Frustrating spins 1/2 on an 8-site fragment of the face-centred cubic lattice

All 8 sites have spin s = 1/2. H = Σ J Sᵢ·Sⱼ over 15 bonds:
J = 3 on 2–6, 3–5, 4–6, 5–7
J = 1 on 1–5, 1–6, 3–6, 5–8, 6–7, 6–8
J = x on 1–3, 1–7, 2–4, 3–8, 7–8
As x rises from 0, bound the first point x* at which the ground state's total spin changes.

Bounds are rounded outwards (lower ones down, upper ones up), and the intercepts and slopes of the states' lines are rounded up. Percentages come from the printed bounds.

Write H = A + xB. For x ≤ 0, Lieb–Mattis applies to the sublattices {1,2,3,4,7,8} and {5,6}, of spins 6×1/2 = 3 and 2×1/2 = 1, so S = 2. Let E be the lowest energy with S = 2, and F that of the other 4 sectors. Certified diagonalization (<0.1 s) gives, at x = 0:
S | multiplets | energy ≥ | slope ⟨B⟩ ≤
0 | 14 | −5.695 | 0.251
1 | 28 | −6.223 | 0.251
2 | 20 | −6.880 | 1.139
3 | 7 | −1.812 | 1.232
4 | 1 | 4.499 | 1.251

Split B into solvable pieces, with S(…) summing spins:
  S(1,8)·S(3,7) ≥ −1×(1 + 1) = −2
  S₂·S₄ ≥ −(1/2)×(1/2 + 1) = −0.75
So B ≥ −2 − 0.75 = −2.75. By Weyl, F ≥ −6.223 − 2.75x while E's state at x = 0 gives E ≤ −6.879 + 1.139x, so x* ≥ 0.656/3.889 ≥ 0.168.

E and F are concave, so they lie above their chords and below their states' lines ⟨A⟩ + x⟨B⟩. The spin holds while one of E's lines is under F's chords, and has changed once one of F's lines is under E's chords. A coarse scan first finds the spin changed at x = 0.5, so start there.
x = 0.5: E ≥ −6.324 with line −6.863 + 1.08x, and F ≥ −6.389 (S = 1) with line −5.897 − 0.981x.
  −6.863 + 1.08x minus F's chord is −0.64 at 0 and 0.066 at 0.5, so x* ≥ 0.5×0.64/0.706 ≥ 0.453.
  −5.897 − 0.981x minus E's chord is 0.983 at 0 and −0.0635 at 0.5, so x* ≤ 0.5×0.983/1.0465 ≤ 0.470.
x = 0.46: E ≥ −6.3667 with line −6.8661 + 1.0858x, and F ≥ −6.3495 (S = 1) with line −5.9006 − 0.9757x.
  [0, 0.46] is safe: at worst, at 0.46, −6.366 < −6.350.
  −6.8661 + 1.0858x minus F's chord is −0.017132 at 0.46 and 0.0658 at 0.5, so x* ≥ 0.46 + 0.04×0.017132/0.082932 ≥ 0.4682.
  −5.9006 − 0.9757x minus E's chord is 0.017278 at 0.46 and −0.06445 at 0.5, so x* ≤ 0.46 + 0.04×0.017278/0.081728 ≤ 0.4685.

So 0.4682 ≤ x* ≤ 0.4685. The width is 0.064% of the lower end, and Weyl's bound reached 36% of that end. To first order in x, S = 1 would cross at (−6.223 + 6.88)/(1.139 − 0.251) ≈ 0.740. Classical spins start to cant near 0.625. Further diagonalization finds a ground state with S = 1 at x = 0.47, 0.5, 1, 1.5 and 2; S = 0 at x = 3, 5 and 10.